Stretching zero-point energy of dichloroborane

Consider the 3 bonds of dichloroborane (SMILES ClBCl), leaving out all other motion: 1 and 2 are B–Cl (1.743 Å, a = 1.66 Å⁻¹); 3 is B–H (1.181 Å, a = 1.68 Å⁻¹). With Δrᵢ a bond's extension and aᵢ its Morse parameter, let xᵢ = aᵢΔrᵢ ∈ ℝ, pᵢ = −i∂/∂xᵢ and yᵢ = 1 − exp(−xᵢ). Wilson's kinetic matrix and B3LYP/def2-TZVPP force constants, rounded and without couplings under 0.4%, give symmetric matrices g and f. In cm⁻¹, H = p·gp + y·fy, with

p·gp = 5.55(p₁² + p₂²) + 51.5p₃² − 4.3p₁p₂ − 4.2(p₁p₃ + p₂p₃),
y·fy = 33700(y₁² + y₂²) + 35600y₃² + 8700y₁y₂ + 1700(y₁y₃ + y₂y₃).

Bound its lowest eigenvalue E. All claims are about this model, not about experiment.

Bounds, including any figure marked "at least", are rounded outwards (lower ones down, upper ones up); within lower bounds, ε and d·η/2 are rounded up, and the bonds' energies down, while the full N is shrunk slightly. The percentages below come from the printed numbers.

Uncoupled, each bond would be a Morse oscillator with energy √(gᵢᵢfᵢᵢ) − gᵢᵢ/4, in all 2·431.088 + 1341.156 = 2203.332. Since |2gᵢⱼpᵢpⱼ| ≤ ε(gᵢᵢpᵢ² + gⱼⱼpⱼ²) for ε = |gᵢⱼ|/√(gᵢᵢgⱼⱼ), and likewise for f, paying for the cross terms leaves the shares (0.487, 0.487, 0.75) of the gᵢᵢ and (0.845, 0.845, 0.95) of the fᵢᵢ. So E ≥ 2·276.75 + 1133.27 = 1686.77, and with one quantum in bond 1 the next level is at least 2236.23.

Completing a square with any vector field F(x) gives p·gp ≥ div F − F·g⁻¹F. Take F = N(y − η) for a matrix N with diagonal d, so that div F = Σdᵢ(1 − yᵢ), and put η = f⁻¹d/2. What remains is a quadratic form, and

E ≥ tr N − d·η/2 whenever f − Nᵀg⁻¹N ⪰ 0.

For N = diag(309.2, 309.2, 1246.5) that matrix has the pivots 12700, 11300, 4.48, and E ≥ 1864.9 − 11.94. The choice N = √(gf) makes the matrix vanish. Its trace is half the sum of the harmonic frequencies 700.7, 950.8, 2707.7, which before their rounding is at least 2179.59. It has d = (413.77, 413.77, 1352.05) and η = (0.00502, 0.00502, 0.0187), whose unrounded values give d·η/2 ≤ 14.76. A rounded version that passes the test exactly is N = [413.76, −61.62, −42.17; −61.62, 413.76, −42.17; −21.2, −21.2, 1352.03], which gives 2164.79.

From above, take the product of exp(−bᵢ(1 − mᵢ)xᵢ + bᵢyᵢ), with b = (77.92, 77.92, 26.29) and means ⟨y⟩ = m = (0.00526, 0.00526, 0.0188). Its energy is 1094.42 (kinetic) + 1094.55 (variances) + 15.02 (m·fm). Ritz's method multiplies it by polynomials in y. Each distance below is to the best opposite bound, 2164.908 or 2164.952, relative to the anharmonic correction 14.76.

method | bound | distance | time
N diagonal | ≥ 1852.96 | 2110% | 20 ms
N full (9 entries) | ≥ 2164.83 | 0.83% | 4 ms
degree 0 (1 function) | ≤ 2204.1 | 266% | 20 ms
degree 2 (10 functions) | ≤ 2167.0 | 14% | 20 ms
degree 4 (35 functions) | ≤ 2165.07 | 1.1% | 20 ms
degree 6 (84 functions) | ≤ 2164.958 | 0.34% | 20 ms
degree 8 (165 functions) | ≤ 2164.952 | 0.30% | 30 ms

Temple's inequality, with the variance 3.019 at degree 8 and the next level's bound 2236.23, gives E ≥ 2164.908. That beats the full N. So 2164.908 ≤ E ≤ 2164.952 for dichloroborane, and the uncoupled value is too high by at least 38.

Forcing some entries of N to zero, and maximizing its trace again, shows what the 2 kinds of pair with the largest |NᵢⱼNⱼᵢ| are worth; the loss is the fall in the lower bound. Couplings are relative to the geometric mean of the diagonal, and the correlation of the y's is the Ritz state's.

pairs | bonds | in g | in f | correlation | loss
(1,2) | B–Cl, B–Cl | −0.387 | 0.129 | −0.269 | 120
(1,3) (2,3) | B–Cl, B–H | −0.124 | 0.025 | −0.064 | 140

For other masses, recalculate the full N, and the Ritz value at degree 8 with b and m adapted to the new g. A deuteron on bond 3 makes g₃₃ = 27.91 and 1807.52 ≤ E ≤ 1807.66.

Gaps and ratios use the printed bounds unless stated. Intermediate decimals and uncertified values are each rounded from full precision. The final lower bound is from Temple's inequality. The rounded N that is printed proves less.